Positive kernels for the spin-½ chain with Ising couplings 2/(r(r + 1)) and short-range XX bonds

Each site n ∈ ℤ has a spin Sₙ of length ½ (ħ = 1), and

H = Σₙ Σᵣ J(r) SᶻₙSᶻₙ₊ᵣ + Σₙ [0.25 (SˣₙSˣₙ₊₁ + SʸₙSʸₙ₊₁)],

with J(r) = 2/(r(r + 1)) for every r ≥ 1. Bound the ground-state energy per site, e, with no cut-off on the range.

Bounds are rounded outwards (lower ones down, upper ones up), and each term of a lower bound, such as the self-energy, is rounded down. Gaps and percentages come from the printed numbers.

For a block of ℓ adjacent spins with total spin T, let Q(ℓ) = (Tᶻ)² ≥ 0. Summed over positions, it holds each pair at distance r < ℓ with weight 2(ℓ − r), and each (Sᶻₙ)² with weight ℓ. Since J = 1, 1/3, 1/6, 1/10, 1/15, 1/21, … is convex, the numbers a(ℓ) = [J(ℓ − 1) − 2J(ℓ) + J(ℓ + 1)]/2 are positive: a(4) = 1/60, a(5) = 1/140, a(6) = 1/280, a(7) = 1/504, …. Per site, the sum of a(ℓ)Q(ℓ) over ℓ ≥ 4 is ½G(0) (Sᶻₙ)² + Σᵣ G(r) SᶻₙSᶻₙ₊ᵣ, where G equals J for r ≥ 3 and continues inwards along a straight line, G(2) = 7/30, G(1) = 3/10 and G(0) = 11/30. G is called a positive kernel because this operator is nonnegative. Odd blocks have half-integer spin and Q ≥ 1/4, so it is even at least (1/4)[a(5) + a(7) + …] ≥ 0.0026.

Taking that operator out of H leaves J − G = 7/10 at r = 1 and 1/10 at r = 2, the short-range terms, and the self-energy −(11/60) (Sᶻₙ)² = −11/240. Apart from that constant, this is the sum of the translates of

K = (7/20) (Sᶻ₁Sᶻ₂ + Sᶻ₂Sᶻ₃) + (1/10) Sᶻ₁Sᶻ₃ + (1/8) (Sˣ₁Sˣ₂ + Sʸ₁Sʸ₂ + Sˣ₂Sˣ₃ + Sʸ₂Sʸ₃),

and so at least K's lowest level per site. The sectors of K begin at −(7 + 5√3)/80 ≈ −0.1958 for total Sᶻ = ±½ (3 states) and 0.2 for ±3/2 (1). So e ≥ −0.1958 − 0.0459 + 0.0026 = −0.2391.

A matrix-product state of bond dimension 24, with blocks of over 49 spins bounded piecewise by Cauchy–Schwarz, gives e ≤ −0.2197. It has ⟨Q(4)⟩ = 0.09, ⟨Q(5)⟩ = 0.25, ⟨Q(6)⟩ = 0.09, ⟨Q(7)⟩ = 0.25 and ⟨Q(12)⟩ = 0.09. Its Σ a(ℓ)[⟨Q(ℓ)⟩ − min Q(ℓ)] over 4 ≤ ℓ ≤ 49 is 0.0021, which is 11% of the gap from −0.2197 down to −0.2391.

Using only blocks with ℓ ≥ 6 gives G(0), …, G(4) ≈ 0.1619, 0.1429, 0.1238, 0.1048, 0.0857, so J − G ≈ 0.8571, 0.2095, 0.0619, 0.0143. Sharing each remaining term unevenly among its copies on five spins gives

K = 0.1 Sᶻ₁Sᶻ₂ + 0.32855 Sᶻ₂Sᶻ₃ + 0.32855 Sᶻ₃Sᶻ₄ + 0.1 Sᶻ₄Sᶻ₅ + 0.05 Sᶻ₁Sᶻ₃ + 0.1095 Sᶻ₂Sᶻ₄ + 0.05 Sᶻ₃Sᶻ₅ + 0.03095 Sᶻ₁Sᶻ₄ + 0.03095 Sᶻ₂Sᶻ₅ + 0.0143 Sᶻ₁Sᶻ₅ + 0.05 (Sˣ₁Sˣ₂ + Sʸ₁Sʸ₂) + 0.075 (Sˣ₂Sˣ₃ + Sʸ₂Sʸ₃) + 0.075 (Sˣ₃Sˣ₄ + Sʸ₃Sʸ₄) + 0.05 (Sˣ₄Sˣ₅ + Sʸ₄Sʸ₅).

The sectors of K begin at −0.20754 for total Sᶻ = ±½, −0.117 for ±3/2 and 0.2857 for ±5/2. So e ≥ −0.2076 − 0.0203 (self-energy) + 0.0009 (odd blocks) − 0.0001 (rounding of the couplings) = −0.2271.

Below, couplings that fit in a cluster are bounded by minimizing over density matrices with equal left and right marginals. The longer ones are each set to their least value, −0.25 J(r), or absorbed in a kernel that equals J at those distances. It is the straight line, or an optimized one that may hold any squares of weighted sums of 25 adjacent spins and reweight the odd blocks. A gap is the distance to −0.2197 as a fraction of |e| ≈ 0.2197.

spins | ΣJ beyond the cluster | bond by bond | gap | straight line | gap | optimized | gap | its time
3 | 0.67 | −0.390 | 78% | −0.239 | 8.8% | −0.239 | 8.8% | 0.08 s
4 | 0.50 | −0.380 | 73% | −0.239 | 8.8% | −0.239 | 8.8% | 0.1 s
5 | 0.40 | −0.321 | 46% | −0.2269 | 3.3% | −0.2267 | 3.2% | 0.1 s
6 | 0.33 | −0.318 | 45% | −0.2269 | 3.3% | −0.2267 | 3.2% | 0.1 s
7 | 0.29 | −0.292 | 33% | −0.2231 | 1.5% | −0.2230 | 1.5% | 0.3 s
8 | 0.25 | −0.290 | 32% | −0.2231 | 1.5% | −0.2230 | 1.5% | 2 s

Altogether −0.2230 ≤ e ≤ −0.2197. The lower bound comes from the table's optimized entry for seven spins, by a separate certificate that is not printed. On eight spins the optimized kernel leaves a gap of 0.0033, 21 times smaller than the 0.0703 from bounding far bonds one by one. The kernels there, and the uncertified means of SᶻₙSᶻₙ₊ᵣ, are:

r | J | straight-line G | optimized G | mean with the optimized G | in the trial state
0 | – | 0.072 | 0.074 | – | –
1 | 1.0 | 0.067 | 0.072 | −0.201 | −0.208
2 | 0.33 | 0.061 | 0.068 | 0.154 | 0.168
3 | 0.17 | 0.056 | 0.062 | −0.151 | −0.166
4 | 0.10 | 0.050 | 0.056 | 0.146 | 0.163
5 | 0.067 | 0.044 | 0.049 | −0.151 | −0.162
6 | 0.048 | 0.039 | 0.041 | 0.154 | 0.161
7 | 0.036 | 0.033 | 0.035 | −0.201 | −0.161